Chiral Rabi model with a Kerr term: seventh level of a sector

A doublet (σz = ±1, σ₊ = σ₋† = |↑⟩⟨↓|) couples to untruncated oscillators a and b. In units of a's quantum,
H = a†a + b†b + 0.5σz + 0.1a†²a² + (aσ₊ + a†σ₋) + (b†σ₊ + bσ₋).
Enclose the seventh-lowest eigenvalue E among the states that H connects to |0,0,↓⟩ (no quanta in a, none in b).

Bounds are rounded outwards (lower ones down, upper ones up). Gaps come from the printed numbers.

aσ₊ annihilates |0,0,↓⟩, and b†σ₊ and a†σ₋ alternately generate |0,0,↓⟩, |0,1,↑⟩, |1,1,↓⟩, |1,2,↑⟩, |2,2,↓⟩, …. In this chain d(n) = ⟨n|H|n⟩ and β(n) = ⟨n−1|H|n⟩², counting sites from 0.
|j,j,↓⟩: d(2j) = j + j − 0.5 + 0.1j(j−1) = 0.1j² + 1.9j − 0.5, β(2j) = j.
|j,j+1,↑⟩: d(2j+1) = j + (j+1) + 0.5 + 0.1j(j−1) = 0.1j² + 1.9j + 1.5, β(2j+1) = j+1.
Thus d = −0.5, 1.5, 1.5, 3.5, 3.7, 5.7, 6.1, 8.1, … and β = 0, 1, 1, 2, 2, 3, 3, 4, ….

For any weight q > 0, a link can lower the energy by at most qψ(n)² + (β/q)ψ(n−1)², by a completed square. So H ≥ diag R, with R(n) = d(n) − q(n) − β(n+1)/q(n+1) and q(0) = 0. For the tail, q(2j) = 0.5j and q(2j+1) = 0.5(j+1) give
R(2j) = 0.1j² + 1.9j − 0.5 − 0.5j − 2 = 0.1j² + 1.4j − 2.5,
R(2j+1) = 0.1j² + 1.9j + 1.5 − 0.5(j+1) − 2 = 0.1j² + 1.4j − 1.
Beyond site 13, R(n) ≥ R(14) = 12.2 ≥ x = 6.17, so there the pivots of H − x, eliminated inwards by p(n) = d(n) − x − β(n+1)/p(n+1), are at least q(n). From q(14) = 3.5, rounding down:
p(13): 10.33 − 7/3.5 → 8.33
p(12): 8.33 − 7/8.33 → 7.489
p(11): 7.33 − 6/7.489 → 6.528
p(10): 5.33 − 6/6.528 → 4.41
p(9): 4.53 − 5/4.41 → 3.396
p(8): 2.53 − 5/3.396 → 1.057
p(7): 1.93 − 4/1.057 → −1.855
p(6): −0.07 + 4/1.855 → 2.086
p(5): −0.47 − 3/2.086 → −1.909
p(4): −2.47 + 3/1.909 → −0.899
p(3): −2.67 + 2/0.899 → −0.446
p(2): −4.67 + 2/0.446 → −0.186
p(1): −4.67 + 1/0.186 → 0.706
p(0): −6.67 − 1/0.706 → −8.087
With six negative pivots, Sylvester's law of inertia allows at most six levels below x, so E ≥ 6.17.

Cutting the chain after site 13 can only raise each level (Ritz). At x = 6.172, rounding up:
p(13): 10.328 → 10.328
p(12): 8.328 − 7/10.328 → 7.651
p(11): 7.328 − 6/7.651 → 6.544
p(10): 5.328 − 6/6.544 → 4.412
p(9): 4.528 − 5/4.412 → 3.395
p(8): 2.528 − 5/3.395 → 1.056
p(7): 1.928 − 4/1.056 → −1.859
p(6): −0.072 + 4/1.859 → 2.08
p(5): −0.472 − 3/2.08 → −1.914
p(4): −2.472 + 3/1.914 → −0.904
p(3): −2.672 + 2/0.904 → −0.459
p(2): −4.672 + 2/0.459 → −0.314
p(1): −4.672 + 1/0.314 → −1.487
p(0): −6.672 + 1/1.487 → −5.999
Seven are negative, so E < 6.172.

Likewise, with more digits and enough sites to converge, for levels 1 to 8:
level | uncoupled | lower | upper
1 | −0.5 | −0.9999 | −0.9998
2 | 1.5 | 0.2921 | 0.2922
3 | 1.5 | 1.7667 | 1.7668
4 | 3.5 | 2.5629 | 2.5630
5 | 3.7 | 3.8415 | 3.8416
6 | 5.7 | 4.9894 | 4.9895
7 | 6.1 | 6.1708 | 6.1709
8 | 8.1 | 7.5297 | 7.5298
Levels 3 and 4 stay at least 0.796 apart.

Levels 6 to 8 have the mean spacing D ≈ 1.27. Each row is a separate certificate, whose pivots keep more digits than the worked ones.
last site kept | lower (pivots) | upper (chain cut there) | gap/D | time
6 | 4.10 (tail) | 8.04 | 3.1 | 4 ms
7 | 4.70 (tail) | 7.24 | 2.0 | 4 ms
9 | 6.01 | 6.31 | 0.24 | 3 ms
11 | 6.162 | 6.175 | 0.010 | 5 ms
14 | 6.1708477 | 6.1708529 | 4.1e-6 | 5 ms
16 | 6.1708514959 | 6.1708515052 | 7.3e-9 | 4 ms
(tail): set by the least R further out.

The uncertified eigenvector's largest weights are 33% on |4,4,↓⟩, 14% on |4,5,↑⟩ and 14% on |2,2,↓⟩, with ⟨a†a⟩ ≈ 3.18, ⟨b†b⟩ ≈ 3.59 and ⟨σz⟩ ≈ −0.179.